Laser alignment of dibromo(methyl)silane at 3 GW/cm²

Treat dibromo(methyl)silane (SMILES C[SiH](Br)Br) as a rigid rotor with polarizabilities 14.35, 12.42 and 10.37 Å³ along its principal axes of inertia a, b and c (B3LYP/def2-SVPD), in a linearly polarized, nonresonant laser. With no angular momentum about the polarization, a state is a function of the polarization's direction n = (x, y, z) in that frame. In GHz, with L = −i n×∇ on the unit sphere, rounded rotational constants, a coupling of 0.3163 per Å³·GW/cm² and an isotropic shift dropped,

H = 3.37 L_x² + 0.919 L_y² + 0.756 L_z² − 3.78x² − 1.95y².

Ignoring nuclear spin, bound the ground level E, the distance δ to the lowest level that is odd under n → −n, and the alignment ⟨x²⟩. All claims are about this model, not about experiment.

Bounds, including derived ones, are rounded outwards (lower ones down, upper ones up). Percentages come from the printed numbers.

Write X = x², Y = y² and Z = z², so that X + Y + Z = 1. Since ‖(iL_x − w·yz)ψ‖² ≥ 0, L_x² ≥ w(Z − Y) − w²YZ for any real w, and cyclically for the other axes. The choices w = (−0.197, 1.18, −0.983) give

3.37 L_x² ≥ −0.66389(Z − Y) − 0.13078633YZ,
0.919 L_y² ≥ 1.08442(X − Z) − 1.2796156ZX,
0.756 L_z² ≥ −0.743148(Y − X) − 0.730514484XY,

so H ≥ U ≈ −1.9524X − 2.0293Y − 1.7483Z − 0.1308YZ − 1.2796ZX − 0.7305XY. A quadratic on a triangle is lowest at a corner, or at a stationary point of an edge or of the inside. The corners give −1.9524, −2.0293 and −1.7483, and the stationary points −2.1784 at (0.58, 0, 0.42), −2.1755 at (0.447, 0.553, 0) and −2.1803 at (0.522, 0.217, 0.261). Hence E ≥ −2.181, where the potential alone gives −3.78.

The table shows what each square is worth, with the other w's optimized again. If the w's add to zero, U is the local energy of the exponential of a quadratic form, as in Barta's method. Slack is the distance to the best upper bound below, −2.0713300, relative to the zero-point energy 1.71.

choice | bound | slack
all three free | −2.181 | 6.4%
sum zero: (−0.197, 1.18, −0.983) | −2.181 | 6.4%
without 3.37 L_x² | −2.282 | 12%
without 0.919 L_y² | −2.495 | 25%
without 0.756 L_z² | −2.425 | 21%

Here the third free parameter gains almost nothing over Barta's form.

From above, a constant has energy −5.73/3, so E ≤ −1.910, too high by 9.4% of the zero-point energy. To converge, keep the spherical harmonics of one parity up to degree J (Ritz's upper bound), and among the rest replace the potential by −3.78. That lowers H and leaves only degree J + 2 coupled, while higher degrees lie above 0.756(J + 4)(J + 5) − 3.78.

J (even, odd) | E | odd level | δ | time
0, 1 | [−2.14, −1.91] | [−1.061, −0.982] | [0.84, 1.16] | 10 ms
2, 3 | [−2.0715, −2.0702] | [−1.04847, −1.04828] | [1.0217, 1.0233] | 9 ms
4, 5 | [−2.0713312, −2.0713300] | [−1.048454470, −1.048454379] | [1.02287, 1.02288] | 10 ms

This passes the three squares at J = 0. Without the laser δ would be 1.675, so it is now 0.61 of that. E is concave in the coefficient 3.78 of −x², with slope −⟨x²⟩. It is at least −2.053667 at 3.74 and −2.089064 at 3.82, and at most −2.07133 midway. So (−2.053667 + 2.07133)/0.04 ≤ ⟨x²⟩ ≤ (−2.07133 + 2.089064)/0.04, and the a axis of dibromo(methyl)silane has 0.4415 ≤ ⟨x²⟩ ≤ 0.4434. The last Ritz state has means (0.442, 0.29, 0.268) for (X, Y, Z), uncertified.

Gaps and ratios use the printed bounds unless stated. Intermediate decimals and uncertified values are each rounded from full precision.